Local energies of the spin-½ Heisenberg two-leg ladder with a field along x

Each cell n ∈ ℤ has spins aₙ and bₙ of length ½ (ħ = 1), and

H = Σₙ [−aₙ·aₙ₊₁ − bₙ·bₙ₊₁ + 0.5 aₙ·bₙ − 0.25 (aˣₙ + bˣₙ)].

Bound the ground-state energy per cell, e, by Barta's inequality with Jastrow functions.

Bounds are rounded outwards (lower ones down, upper ones up). Gaps come from the printed bounds.

No pattern of turns by π about z, repeating every one or two cells, makes all off-diagonal elements negative. So replace each by minus its size, which gives an energy e′ ≤ e. The gaps below include e − e′. The ground state is then nonnegative, so for any ψ > 0, e′ is an average of the local energy Hψ/ψ per cell over configurations, and at least its minimum. A pattern lists the sites in the order a₁, b₁, a₂, … and repeats.

For ψ = 1 the local energy is −0.625 on ↑↑, −1.125 on ↑↓, −0.875 on ↑↑↑↓, −19/24 on ↑↑↑↑↑↓ and −23/24 on ↑↑↑↓↑↓, and a search of all patterns finds nothing lower than −1.125.

For ψ = Πₙ u^(2 aᶻₙbᶻₙ) v^(2 bᶻₙaᶻₙ₊₁), lowering aᶻₙ and raising aᶻₙ₊₁ multiplies ψ by u^(−2bᶻₙ + 2bᶻₙ₊₁) v^(−2bᶻₙ₋₁ + 2bᶻₙ); lowering bᶻₙ and raising bᶻₙ₊₁, by u^(−2aᶻₙ + 2aᶻₙ₊₁) v^(−2aᶻₙ₊₁ + 2aᶻₙ₊₂); lowering aᶻₙ and raising bᶻₙ, by v^(−2bᶻₙ₋₁ + 2aᶻₙ₊₁); lowering aᶻₙ, by u^(−2bᶻₙ) v^(−2bᶻₙ₋₁); lowering bᶻₙ, by u^(−2aᶻₙ) v^(−2aᶻₙ₊₁) (with the values before the move).

pattern | local energy | at u = 11/13, v = 11/12
↑↑ | −0.375 − 0.25u⁻¹v⁻¹ | −0.6973
↑↓ | −0.625 − 0.25(v² + uv) | −1.0290
↑↑↑↓ | −0.625 − 0.0625(u⁻¹v⁻¹ + u⁻¹v + uv⁻¹ + uv) | −0.8795
↑↑↓↓ | 0.625 − u⁻²v² − 0.25u⁻¹v | −0.8194
↑↑↑↓↓↓ | 5/24 − (1/3)u⁻² − (1/12)(u⁻¹v⁻¹ + u⁻¹v + uv⁻¹) − (5/12)v⁻² | −1.0277
↑↑↑↓↓↓↓↑ | −0.125(u⁻¹v⁻¹ + uv⁻¹) − 0.625v⁻² | −1.0203

Each piece of the local energy depends on at most five consecutive spins, so a configuration is a path through overlapping words, and the lowest is a cycle. The table shows a few, including the lowest from a search of them all, the pattern ↑↓, so e ≥ −1.0290.

A matrix-product state of bond dimension 32 gives e ≤ −0.724. Each row below optimizes one factor for every product of z components of its type and of even degree. Distances count places in the order above. The factors printed above were simplified, so a row of the same type can do better. A gap is the distance to −0.724 as a fraction of |e| ≈ 0.724.

products | factors | e ≥ | gap | some lowest patterns | time
pairs, distance ≤ 1 | 2 | −1.028 | 42% | ↑↓, ↓↑, ↑↑↑↓↓↓ | 0.01 s
pairs, distance ≤ 2 | 4 | −1.013 | 40% | ↑↓, ↓↑, ↑↓↓↑ | 0.02 s
pairs, distance ≤ 3 | 6 | −0.958 | 32% | ↑↓, ↓↑, ↑↓↓↑ | 0.05 s
pairs, distance ≤ 4 | 8 | −0.956 | 32% | ↑↓, ↓↑, ↑↑↑↑↓↓↓↓ | 0.1 s
pairs, distance ≤ 5 | 10 | −0.939 | 30% | ↑↓, ↓↑, ↑↑↓↓ | 0.4 s
pairs, distance ≤ 6 | 12 | −0.939 | 30% | ↑↓, ↓↑, ↑↑↓↓ | 2 s
degree ≤ 4, distance ≤ 3 | 8 | −0.955 | 32% | ↑↓, ↓↑, ↑↓↓↑ | 0.06 s
degree ≤ 4, distance ≤ 4 | 16 | −0.948 | 31% | ↑↓, ↓↑, ↑↓↓↑↓↑ | 0.2 s

So local energies and that state give −0.939 ≤ e ≤ −0.724. The lower bound comes from the optimized factors of the row “pairs, distance ≤ 6”, by a separate certificate that is not printed. For comparison, locally translation-invariant density matrices on seven spins give e ≥ −0.740 (0.4 s), a gap of 0.016, which is 13 times narrower than the 0.215 of local energies. Altogether, with those density matrices, −0.740 ≤ e ≤ −0.724.